Spectral gap of wires joined as a wheel with six spokes

The wires are AB, AC, AD, BC, BG, CD, DE of length 1; AE, AF, AG, EF, FG of length 4. The Hamiltonian is −d²/dx², with ψ continuous and outgoing slopes that add up to zero at each vertex, so λ₁ = 0. Bound the gap λ₂. Then enclose the next levels.

Bounds are rounded outwards (lower ones down, upper ones up). Percentages and ratios come from the printed bounds.

No single cut disconnects the graph, so rearrangement compares it with a ring of the same length 27: λ₂ ≥ 4π²/729 ≥ 0.0541.

From above, take ψ linear on each wire, with A = −4, B = −4, C = −5, D = −4, E = −2, F = 11, G = −2.

wire | ℓ | ∫ψ′² | ∫ψ | ∫ψ²
AB | 1 | 0 | −4 | 16
AC | 1 | 1 | −9/2 | 61/3
AD | 1 | 0 | −4 | 16
AE | 4 | 1 | −12 | 112/3
AF | 4 | 225/4 | 14 | 124
AG | 4 | 1 | −12 | 112/3
BC | 1 | 1 | −9/2 | 61/3
BG | 1 | 4 | −3 | 28/3
CD | 1 | 1 | −9/2 | 61/3
DE | 1 | 4 | −3 | 28/3
EF | 4 | 169/4 | 18 | 412/3
FG | 4 | 169/4 | 18 | 412/3
all | 27 | 615/4 | −3/2 | 585

With its mean removed, λ₂ ≤ (615/4)/(585 − (−3/2)²/27) = 1845/7019 ≤ 0.2629.

On all such functions, ∫ψ′² − 0.24∫ψ² has the diagonal (2.55, 2.76, 2.76, 2.76, 0.78, −0.21, 0.78) and the off-diagonals −1.04 for ℓ = 1 and −0.41 for ℓ = 4. Of its pivots 2.55, 2.34, 1.42, 0.148, −16.0, 0.134, 0.620, one is negative, so these functions' gap exceeds 0.24. The rest of a general ψ vanishes at the vertices, adds its energy without a cross term, and costs at least π²/16. By Cauchy–Schwarz, 1/λ₂ ≤ 1/0.24 + 16/π², so λ₂ ≥ 0.1727. Dividing the wires into equal elements, the same two arguments give:

length | nodes | lower | upper | width/upper | time
1 | 22 | 0.2119 | 0.2166 | 2.2% | 1 ms
1/2 | 49 | 0.2125 | 0.2138 | 0.61% | 3 ms
1/4 | 103 | 0.21273 | 0.21302 | 0.14% | 7 ms
1/8 | 211 | 0.212769 | 0.212842 | 0.034% | 30 ms

On a wire of length ℓ, a solution of energy k² is fixed by its end values, which allows an exact count. The number of levels below k² is Σ⌊kℓ/π⌋ plus the number of negative Gaussian pivots of the vertex matrix with diagonal Σ cot kℓ and off-diagonals −1/sin kℓ.

Here every kℓ is below π, so only the pivots count.

k | pivots, A to G | count
0.46128 | 5.19, 5.06, 3.02, −0.0039, 3550, 0.048, 0.0015 | 1
0.46129 | 5.19, 5.06, 3.02, −0.0044, 3173, 0.048, −0.0026 | 2

The count alone gives 0.2127792 ≤ λ₂ ≤ 0.2127885, and its lower bound is 3.9 times the first one.

The same count encloses the next levels, here beside Friedlander's lower bound (nπ/54)² and the levels ((n − 1)π/27)² of an interval, which are no bound in general.

n | Friedlander | interval | lower | upper
3 | 0.0304 | 0.0542 | 0.2594 | 0.2595
4 | 0.0541 | 0.122 | 0.4676 | 0.4677
5 | 0.0846 | 0.217 | 0.6168 | 0.6169
6 | 0.121 | 0.338 | 0.7882 | 0.7883
7 | 0.165 | 0.487 | 1.106 | 1.107
8 | 0.216 | 0.663 | 1.276 | 1.277
9 | 0.274 | 0.866 | 1.483 | 1.484
10 | 0.338 | 1.10 | 2.467 | 2.468
11 | 0.409 | 1.35 | 2.467 | 2.468
12 | 0.487 | 1.64 | 2.467 | 2.468